Lower bounds from smaller clusters, for t d p̄ π⁻ μ⁻

Five point charges move in continuous three-dimensional space, with H = Σ pᵢ²/2mᵢ + Σᵢ<ⱼ qᵢqⱼ/rᵢⱼ and ħ = 1. Particles 1 to 5 are t, d, p̄, π⁻, μ⁻, with charges +1, +1, −1, −1, −1 and masses 26.58, 17.75, 8.88, 1.321, 1 in muon masses, so that energies are in muonic hartree. Only Coulomb forces act, and nothing decays. E is the bottom of the spectrum, at zero total momentum. Labels such as 13 name groups of particles. Bound E by splitting H.

Bounds are rounded outwards (lower ones down, upper ones up). Gaps, and percentages of them, come from the printed numbers.

If H is split into pieces, E is at least the sum of their ground energies. An attraction −g/r with kinetic energy νk²/2, where the momentum k is conjugate to the separation, has the ground energy −g²/(2ν). An isolated pair has ν = 1/mᵢ + 1/mⱼ:
attracting pairs | g | ν | energy alone
13 | 1 | 1/26.58 + 1/8.88 | −3.328
14 | 1 | 1/26.58 + 1/1.321 | −0.6292
15 | 1 | 1/26.58 + 1 | −0.4819
23 | 1 | 1/17.75 + 1/8.88 | −2.959
24 | 1 | 1/17.75 + 1/1.321 | −0.6147
25 | 1 | 1/17.75 + 1 | −0.4733

Drop the repulsions (12, 34, 35, 45) and divide each particle's kinetic energy equally among its attractions. Rounded down, the pairs get ν₁₃ = 0.06884; ν₁₄ = 0.3910; ν₁₅ = 0.5125; ν₂₃ = 0.07508; ν₂₄ = 0.3972; ν₂₅ = 0.5187, so E ≥ −½[1/0.06884 + 1/0.3910 + 1/0.5125 + 1/0.07508 + 1/0.3972 + 1/0.5187] ≥ −18.400. Better, particle 1 gives all to 13; 2 gives all to 23; 3 gives 0.58 to 13 and 0.42 to 23; 4 gives 0.5 to 14 and 0.5 to 24; 5 gives 0.5 to 15 and 0.5 to 25. Then ν₁₃ = 0.1029; ν₁₄ = ν₂₄ = 0.3785; ν₁₅ = ν₂₅ = 0.5; ν₂₃ = 0.1036, and E ≥ −½[1/0.1029 + 2 × 1/0.3785 + 2 × 1/0.5 + 1/0.1036] ≥ −14.328.

At zero total momentum p₁ can be eliminated, and any combination Σcₙpₙ with cⱼ − cᵢ = 1 (and c₁ = 0) is conjugate to the separation of i and j. A semidefinite program picks
k₁₃ = 0.538p₂ + p₃ + 0.332p₄ + 0.335p₅, ν₁₃ = 0.1281
k₁₄ = 0.055p₂ + 0.032p₃ + p₄ + 0.039p₅, ν₁₄ = 0.412
k₁₅ = 0.033p₂ + 0.02p₃ + 0.024p₄ + p₅, ν₁₅ = 0.528
k₂₃ = −0.611p₂ + 0.389p₃ − 0.2p₄ − 0.192p₅, ν₂₃ = 0.1397
k₂₄ = −0.066p₂ − 0.02p₃ + 0.934p₄ − 0.015p₅, ν₂₄ = 0.414
k₂₅ = −0.041p₂ − 0.012p₃ − 0.01p₄ + 0.959p₅, ν₂₅ = 0.53
To three decimals, Σνk² is 0.094p₂² + 0.15p₃² + 0.793p₄² + 1.036p₅² + 0.075p₂·p₃ + 0.075p₂·p₄ + 0.075p₂·p₅ + 0.075p₃·p₄ + 0.075p₃·p₅ + 0.075p₄·p₅, and twice the kinetic energy is 0.094p₂² + 0.15p₃² + 0.795p₄² + 1.038p₅² + 0.075p₂·p₃ + 0.075p₂·p₄ + 0.075p₂·p₅ + 0.075p₃·p₄ + 0.075p₃·p₅ + 0.075p₄·p₅. Unrounded, the latter minus the former is positive semidefinite. So E ≥ −½[1/0.1281 + 1/0.412 + 1/0.528 + 1/0.1397 + 1/0.414 + 1/0.53] ≥ −11.794.

A triple can also keep part of a repulsion. Each takes a positive part of the kinetic form, which fixes its three ν (rounded here, with their shares of the isolated values; the rest of each is spent in triples that lack that pair). Its energy is at least inf (hφ)/φ for its Hamiltonian h and any φ > 0 (Barta). Here log φ is a polynomial of 255 terms in compactified distances, and Bernstein expansions verify the infimum. With optimized shares:
134: potential −0.18/r₁₃ − 0.59/r₁₄ + 0.58/r₃₄, with ν₁₃ = 0.02648 (18%), ν₁₄ = 0.28441 (36%), ν₃₄ = 0.13732 (16%). Its pair 14 alone would have −0.6120, and the triple is above −0.6263.
135: potential −0.15/r₁₃ − 0.62/r₁₅ + 0.6/r₃₅, with ν₁₃ = 0.02139 (14%), ν₁₅ = 0.36466 (35%), ν₃₅ = 0.20943 (19%). Its pair 15 alone would have −0.5271, and the triple is above −0.5428.
145: potential −0.3/r₁₄ − 0.37/r₁₅ + 0.4/r₄₅, with ν₁₄ = 0.1451 (18%), ν₁₅ = 0.2207 (21%), ν₄₅ = 0.5314 (30%). Its pair 14 alone would have −0.3101, and the triple is above −0.3135.
234: potential −0.14/r₂₃ − 0.42/r₂₄ + 0.42/r₃₄, with ν₂₃ = 0.02361 (14%), ν₂₄ = 0.21248 (26%), ν₃₄ = 0.09444 (11%). Its pair 24 alone would have −0.4151, and the triple is above −0.4213.
235: potential −0.11/r₂₃ − 0.4/r₂₅ + 0.4/r₃₅, with ν₂₃ = 0.01813 (11%), ν₂₅ = 0.23973 (23%), ν₃₅ = 0.12601 (11%). Its pair 25 alone would have −0.3337, and the triple is above −0.3473.
245: potential −0.47/r₂₄ − 0.59/r₂₅ + 0.6/r₄₅, with ν₂₄ = 0.2264 (28%), ν₂₅ = 0.3568 (34%), ν₄₅ = 0.1606 (9.1%). Its pair 25 alone would have −0.4878, and the triple is above −0.4937.
123: potential −0.67/r₁₃ − 0.75/r₂₃ + 0.86/r₁₂, with ν₁₃ = 0.1006 (67%), ν₂₃ = 0.1261 (75%), ν₁₂ = 0.0029 (3.1%). Its pair 13 alone would have −2.231, and the triple is above −2.2471.
124: potential −0.11/r₁₄ − 0.11/r₂₄ + 0.13/r₁₂, with ν₁₄ = 0.07628 (9.6%), ν₂₄ = 0.07729 (9.5%), ν₁₂ < 0.00001. Its pair 14 alone would have −0.0793, and the triple is above −0.0824.
125: potential −0.01/r₁₅ − 0.01/r₂₅ + 0.01/r₁₂, with ν₁₅ = 0.008812 (0.85%), ν₂₅ = 0.008940 (0.85%), ν₁₂ < 0.000001. Its pair 15 alone would have −0.00567, and the triple is above −0.00681.
So E ≥ −0.6263 − 0.5428 − 0.3135 − 0.4213 − 0.3473 − 0.4937 − 2.2471 − 0.0824 − 0.00681 ≥ −5.082.

From above, 300 correlated Gaussians give E ≤ −4.011, in ball arithmetic. Relative to that energy:
pieces | E ≥ | gap | seconds
pairs, equal shares | −18.400 | 359% | –
pairs, tuned shares | −14.328 | 257% | –
pairs, mixed momenta | −11.794 | 194% | 0.08
triples | −5.082 | 27% | 300
Thus −5.082 ≤ E ≤ −4.011, from the row for triples. Triples close 86% of the gap that pairs leave.

The rest is uncertified. The triples' own trial energies add up to −5.004, so up to about 7.3% of their gap comes from bounding them, and the rest from the splitting. With the repulsions dropped, the best triples would give about −11.4. In the Gaussian state the repulsion is 1.94 (12), 1.02 (34), 0.00796 (35) and 0.00796 (45), or 38% of the pairs' gap of 7.783. Each triple's mean in that state exceeds its bound. The last column is the loss, relative to |E|, of the best splitting without that triple and its copies.
triple | mean | excess, over all copies | loss without it
134 | −0.4501 | 0.1762 | 9.6%
135 | −0.4749 | 0.0679 | 6.5%
145 | −0.2111 | 0.1024 | 3.6%
234 | −0.2252 | 0.1961 | 6.3%
235 | −0.2262 | 0.1211 | 4.0%
245 | −0.3710 | 0.1227 | 6.2%
123 | −2.1341 | 0.1130 | 68%
124 | 0.0614 | 0.1438 | 1.2%
125 | 0.01926 | 0.02607 | under 0.5%

The relaxations' optimal ⟨1/r⟩, beside the Gaussian state's:
pairs | coupling | pairs' optimum | triples' optimum | Gaussians
12 | +1 | dropped | 0.43 | 1.94
13 | −1 | 7.81 | 3.7 | 5.69
14 | −1 | 2.43 | 1.0 | 1.07
15 | −1 | 1.89 | 0.87 | 0.00796
23 | −1 | 7.16 | 3.1 | 3.01
24 | −1 | 2.42 | 0.99 | 1.21
25 | −1 | 1.89 | 0.87 | 0.00796
34 | +1 | dropped | 0.052 | 1.02
35 | +1 | dropped | 0.073 | 0.00796
45 | +1 | dropped | not resolved | 0.00796